Frustrating spins 1/2 on a heptagonal bipyramid

All 9 sites have spin s = 1/2. H = Σ J Sᵢ·Sⱼ over 21 bonds:
J = 1 on 1–2, 1–8, 2–3, 2–9, 3–4, 3–8, 4–5, 4–9, 5–8, 6–8, 7–8
J = −1 on 1–9, 2–8, 3–9, 4–8, 5–9, 6–7
J = x on 1–7, 5–6, 6–9, 7–9
As x rises from 0, bound the first point x* at which the ground state's total spin changes.

Bounds are rounded outwards (lower ones down, upper ones up), and the intercepts and slopes of the states' lines are rounded up. Percentages come from the printed bounds.

Write H = A + xB. For x ≤ 0, Lieb–Mattis applies to the sublattices {1,3,5,6,7,9} and {2,4,8}, of spins 6×1/2 = 3 and 3×1/2 = 3/2, so S = 3/2. Let E be the lowest energy with S = 3/2, and F that of the other 4 sectors. Certified diagonalization (<0.1 s) gives, at x = 0:
S | multiplets | energy ≥ | slope ⟨B⟩ ≤
1/2 | 42 | −4.954 | −0.693
3/2 | 48 | −5.485 | 0.876
5/2 | 27 | −3.989 | 0.899
7/2 | 8 | −1.761 | 0.975
9/2 | 1 | 1.249 | 1.001

Split B into solvable pieces, with S(…) summing spins:
  S₆·S(5,9) ≥ −(1/2)×(1 + 1) = −1; likewise S₇·S(1,9)
So B ≥ −2×1 = −2. By Weyl, F ≥ −4.954 − 2x while E's state at x = 0 gives E ≤ −5.484 + 0.876x, so x* ≥ 0.53/2.876 ≥ 0.184.

E and F are concave, so they lie above their chords and below their states' lines ⟨A⟩ + x⟨B⟩. The spin holds while one of E's lines is under F's chords, and has changed once one of F's lines is under E's chords. A coarse scan first finds the spin changed at x = 0.5, so start there.
x = 0.5: E ≥ −5.084 with line −5.421 + 0.675x, and F ≥ −5.357 (S = 1/2) with line −4.884 − 0.943x.
  −5.421 + 0.675x minus F's chord is −0.467 at 0 and 0.2735 at 0.5, so x* ≥ 0.5×0.467/0.7405 ≥ 0.315.
  −4.884 − 0.943x minus E's chord is 0.601 at 0 and −0.2715 at 0.5, so x* ≤ 0.5×0.601/0.8725 ≤ 0.345.
x = 0.33: E ≥ −5.2085 with line −5.4662 + 0.7811x, and F ≥ −5.2053 (S = 1/2) with line −4.9291 − 0.8367x.
  [0, 0.33] is safe: at worst, at 0.33, −5.208 < −5.206.
  −5.4662 + 0.7811x minus F's chord is −0.003137 at 0.33 and 0.28135 at 0.5, so x* ≥ 0.33 + 0.17×0.003137/0.284487 ≥ 0.3318.
  −4.9291 − 0.8367x minus E's chord is 0.003289 at 0.33 and −0.26345 at 0.5, so x* ≤ 0.33 + 0.17×0.003289/0.266739 ≤ 0.3321.

So 0.3318 ≤ x* ≤ 0.3321. The width is 0.090% of the lower end, and Weyl's bound reached 55% of that end. To first order in x, S = 1/2 would cross at (−4.954 + 5.485)/(0.876 + 0.693) ≈ 0.338. Classical spins start to cant near 0.324. Further diagonalization finds a ground state with S = 1/2 at x = 0.333, 0.5, 1, 1.5, 2, 3, 5 and 10.